Ground-state bootstrap of two coupled Kerr oscillators with one-photon driving

Bosonic modes a and b have, with no cut-off on the number of quanta,
  H = a†²a² − 4a†a − 2(a† + a) + b†²b² − 2b†b + 0.5(a†b† + ab).
Bound its lowest eigenvalue E₀ on both sides.

Bounds, including derived ones, are rounded outwards (lower ones down, upper ones up). Widths and growth factors come from the printed numbers, and keep two significant digits.

Means are taken in a ground state, averaged over complex conjugation, so they are real. The equations of motion are
  [a, H] = 2a†a² − 4a + 0.5b† − 2
  [b, H] = 2b†b² + 0.5a† − 2b
Stationarity, ⟨[O, H]⟩ = 0, gives
  O = a: 2⟨a†a²⟩ − 4⟨a⟩ + 0.5⟨b⟩ − 2 = 0
  O = b: 2⟨b†b²⟩ + 0.5⟨a⟩ − 2⟨b⟩ = 0
  O = a²: 4⟨a†a³⟩ − 6⟨a²⟩ + ⟨b†a⟩ − 4⟨a⟩ = 0
  O = a†b: −2⟨a†b†a²⟩ + 2⟨b†²ab⟩ + 0.5⟨a²⟩ + 2⟨b†a⟩ − 0.5⟨b²⟩ + 2⟨b⟩ = 0
  O = ab: 2⟨a†a²b⟩ + 2⟨b†ab²⟩ + 0.5⟨a†a⟩ − 6⟨ab⟩ + 0.5⟨b†b⟩ − 2⟨b⟩ + 0.5 = 0
No operator lowers the ground energy, so ⟨O†[H, O]⟩ ≥ 0:
  O = a: −2⟨a†²a²⟩ + 4⟨a†a⟩ − 0.5⟨ab⟩ + 2⟨a⟩ ≥ 0
  O = a†: 2⟨a†²a²⟩ + 0.5⟨ab⟩ − 2⟨a⟩ − 4 ≥ 0
  O = b: −2⟨b†²b²⟩ − 0.5⟨ab⟩ + 2⟨b†b⟩ ≥ 0
  O = b†: 2⟨b†²b²⟩ + 0.5⟨ab⟩ + 2⟨b†b⟩ − 2 ≥ 0
  O = a†a: −0.5⟨ab⟩ + 2⟨a⟩ ≥ 0
  O = a†b: 2⟨a†²b†a²b⟩ − 2⟨a†b†²ab²⟩ − 0.5⟨a†a²b⟩ + 2⟨a†b†ab⟩ + 0.5⟨b†ab²⟩ − 2⟨b†²b²⟩ − 2⟨b†ab⟩ − ⟨ab⟩ − 2⟨b†b⟩ ≥ 0

For a short certificate, H equals −15.6 + v†Gv, where the positive pivots of G's Gaussian elimination show that it is a sum of squares:
  v = (b†b, a†a, b, a, b†, a†, 1), G = [1, 0, −0.292, 0.112, 0.292, −0.112, −1.75; 0, 1, −0.173, 0.52, 0.173, −0.52, −3.12; −0.292, −0.173, 0.296, 0.029, 0, 0.225, 0.941; 0.112, 0.52, 0.029, 0.793, 0.275, 0, −2.78; 0.292, 0.173, 0, 0.275, 0.204, −0.029, −1.233; −0.112, −0.52, 0.225, 0, −0.029, 0.447, 1.3; −1.75, −3.12, 0.941, −2.78, −1.233, 1.3, 14.949], pivots ≈ 1.0, 1.0, 0.18, 0.38, 0.0073, 0.0047, 0.068
So E₀ ≥ −15.6.

By themselves, squares O†O with O above degree 2 add nothing, since their leading terms can't cancel. They count in the rows that impose both ⟨O†O⟩ ≥ 0 and ⟨O†[H, O]⟩ ≥ 0. The table has the least and greatest ⟨H⟩ that the constraints allow, for all O up to a degree, from exactly checked semidefinite duals. The width between them is relative to 2.37, the best upper bound's gain over the best coherent state, whose energy is about −12.876.

constraints | free moments | lower | upper | width | seconds
squares only | 37 | −15.267 | none | — | 0.05
both, degree 2 | 51 | −15.266 | −11.21 | 1.7 | 0.1
both, degree 3 | 120 | −15.24272 | −15.222 | 0.0087 | 2
both, degree 4 | 228 | −15.24251641 | −15.242497 | 8.2×10⁻⁶ | 30

A trial state with 30 oscillator states a mode gives E₀ ≤ −15.24251637. With constraints left out at degree 3, each bound's distance from the opposite end of the best interval, [−15.24251641, −15.24251637], grows by the factor in brackets:

restriction | lower | upper
O above degree 2 only annihilates | −15.257 (×71) | −11.63 (×180)
O above degree 2 has at most one creation operator | −15.254 (×56) | −13.59 (×81)
no O above degree 2 mixes modes | −15.2478 (×26) | −14.99 (×12)
⟨O†[H, O]⟩ ≥ 0 only to degree 2, stationarity kept | −15.2494 (×34) | −13.99 (×61)
⟨O†O⟩ only to degree 2 | −15.254 (×56) | −15.152 (×4.4)

With ⟨H⟩ at most the trial state's energy, the constraints bound other means, beside uncertified values.

mean of | certified at degree 3 | an optimum with squares only
a†a | [3.11526, 3.11557] | 3.11
b†b | [1.7326, 1.7344] | 1.74
a†²a² | [7.5736, 7.5753] | 7.55
a† + a | [3.28972, 3.29019] | 3.28
a†² + a² | [4.22974, 4.23049] | 4.19
a†b + b†a | [−3.3243, −3.3209] | −3.23
a†b† + ab | [−4.0924, −4.0891] | −4.05
a†b†ab | [5.5719, 5.5773] | 5.58

The best coherent state, rounded to a = 1.7 and b = −1.2, gives E₀ ≤ −12.854. On the Fock states |2, 1⟩, |2, 2⟩, |3, 1⟩, |3, 2⟩, |4, 2⟩,
  H = [−8, 0, −2√3, 0.5√6, 0; 0, −8, 0, −2√3, 0; −2√3, 0, −8, 0, √2; 0.5√6, −2√3, 0, −8, −4; 0, 0, √2, −4, −6],
and the vector (−0.56, 0.64, −0.52, 1, 0.64) gives E₀ ≤ −13.4. The ratio ⟨a†²a²⟩/⟨a†a⟩² is in [0.7802, 0.7806], so the number distribution is narrower than Poisson's. The variance of a + a† is in [0.6349, 0.6394], below the vacuum's 1. The covariance of a†a and b†b is positive, in [0.168, 0.180].